Testing seven moments of two qubits

X, Y, Z are Pauli matrices. Does any state have these means?
  (a) ⟨X₁⟩ = −0.8, ⟨Z₂⟩ = 0.1, ⟨X₁X₂⟩ = −0.9, ⟨X₁Z₂⟩ = −0.1, ⟨Y₁Y₂⟩ = 0, ⟨Z₁X₂⟩ = −0.7, ⟨Z₁Z₂⟩ = −0.1
  (b) ⟨X₁⟩ = −0.2, ⟨Z₂⟩ = 0, ⟨X₁X₂⟩ = 0.6, ⟨X₁Z₂⟩ = 0.8, ⟨Y₁Y₂⟩ = 1, ⟨Z₁X₂⟩ = 0.8, ⟨Z₁Z₂⟩ = −0.6
  (c) ⟨X₁⟩ = 0.1, ⟨Z₂⟩ = 0, ⟨X₁X₂⟩ = 0.8, ⟨X₁Z₂⟩ = −0.6, ⟨Y₁Y₂⟩ = −1, ⟨Z₁X₂⟩ = 0.6, ⟨Z₁Z₂⟩ = 0.6
  (d) ⟨X₁⟩ = 0, ⟨Z₂⟩ = 0, ⟨X₁X₂⟩ = −0.4, ⟨X₁Z₂⟩ = −0.8, ⟨Y₁Y₂⟩ = 1, ⟨Z₁X₂⟩ = −0.8, ⟨Z₁Z₂⟩ = 0.6

(a) For A = x₁·iY₁ + x₂·Z₁X₂ + x₃·X₁Z₂ + x₄·iZ₁Y₂ + x₅·Y₁Y₂ with real x, every state has ⟨A†A⟩ = xᵀMx ≥ 0. Here Mᵢⱼ is the real part of ⟨Oᵢ†Oⱼ⟩, for the operators O in A:
  M₁₁ = 1; M₁₂ = ⟨X₁X₂⟩; M₁₃ = −⟨Z₁Z₂⟩; M₁₄ = 0; M₁₅ = 0
  M₂₂ = 1; M₂₃ = ⟨Y₁Y₂⟩; M₂₄ = −⟨Z₂⟩; M₂₅ = ⟨X₁Z₂⟩
  M₃₃ = 1; M₃₄ = 0; M₃₅ = ⟨Z₁X₂⟩
  M₄₄ = 1; M₄₅ = −⟨X₁⟩
  M₅₅ = 1
With the given numbers, M = [[1, −0.9, 0.1, 0, 0], [−0.9, 1, 0, −0.1, −0.1], [0.1, 0, 1, 0, −0.7], [0, −0.1, 0, 1, 0.8], [0, −0.1, −0.7, 0.8, 1]]. No principal 2 × 2 minor is negative. Completing squares,
  10xᵀMx = (1/10)(10x₁ − 9x₂ + x₃)² + (1/10)(−x₂ + 10x₄ + 8x₅)² + (1/180)(18x₂ + 9x₃ − 2x₅)² + (23/1260)(−27x₃ + 14x₅)² − (27/7)x₃².

The squared forms are independent, so a negative coefficient makes xᵀMx negative for some x, and no state has these means. For example, A = X₁Z₂ − 2iZ₁Y₂ + 2Y₁Y₂ demands 9 + 4⟨Z₁X₂⟩ + 8⟨X₁⟩ ≥ 0, but 9 + 4·(−0.7) + 8·(−0.8) = −0.2.

(b) With the given numbers, M = [[1, 0.6, 0.6, 0, 0], [0.6, 1, 1, 0, 0.8], [0.6, 1, 1, 0, 0.8], [0, 0, 0, 1, 0.2], [0, 0.8, 0.8, 0.2, 1]]. Completing squares,
  5xᵀMx = (1/5)(5x₄ + x₅)² + (1/5)(5x₁ + 3x₂ + 3x₃)² + (1/5)(4x₂ + 4x₃ + 5x₅)² − (1/5)x₅².

No state has these means: A = 4iY₁ − 3Z₁X₂ − 3X₁Z₂ − iZ₁Y₂ + 5Y₁Y₂ demands 60 − 24⟨X₁X₂⟩ + 24⟨Z₁Z₂⟩ + 18⟨Y₁Y₂⟩ − 6⟨Z₂⟩ − 30⟨X₁Z₂⟩ − 30⟨Z₁X₂⟩ + 10⟨X₁⟩ ≥ 0, but 60 − 24·0.6 + 24·(−0.6) + 18 − 30·0.8 − 30·0.8 + 10·(−0.2) = −0.8.

(c) With the given numbers, M = [[1, 0.8, −0.6, 0, 0], [0.8, 1, −1, 0, −0.6], [−0.6, −1, 1, 0, 0.6], [0, 0, 0, 1, −0.1], [0, −0.6, 0.6, −0.1, 1]]. Completing squares,
  10xᵀMx = (1/10)(10x₄ − x₅)² + (2/5)(5x₁ + 4x₂ − 3x₃)² + (2/45)(9x₂ − 13x₃ − 15x₅)² − (1/90)(80x₃ + 3x₅)² + 70x₃².

No state has these means: A = iY₁ − 2Z₁X₂ − X₁Z₂ − Y₁Y₂ demands 7 − 4⟨X₁X₂⟩ + 2⟨Z₁Z₂⟩ + 4⟨Y₁Y₂⟩ + 4⟨X₁Z₂⟩ + 2⟨Z₁X₂⟩ ≥ 0, but 7 − 4·0.8 + 2·0.6 + 4·(−1) + 4·(−0.6) + 2·0.6 = −0.2.

(d) With the given numbers, M = [[1, −0.4, −0.6, 0, 0], [−0.4, 1, 1, 0, −0.8], [−0.6, 1, 1, 0, −0.8], [0, 0, 0, 1, 0], [0, −0.8, −0.8, 0, 1]]. Completing squares,
  5xᵀMx = 5x₄² + (1/5)(5x₁ − 2x₂ − 3x₃)² + (1/5)(−4x₂ − 4x₃ + 5x₅)² + (1/25)(5x₂ + 3x₃)² − (9/25)x₃².

No state has these means: A = iY₁ − Z₁X₂ + 2X₁Z₂ + Y₁Y₂ demands 7 − 2⟨X₁X₂⟩ − 4⟨Z₁Z₂⟩ − 4⟨Y₁Y₂⟩ − 2⟨X₁Z₂⟩ + 4⟨Z₁X₂⟩ ≥ 0, but 7 − 2·(−0.4) − 4·0.6 − 4 − 2·(−0.8) + 4·(−0.8) = −0.2.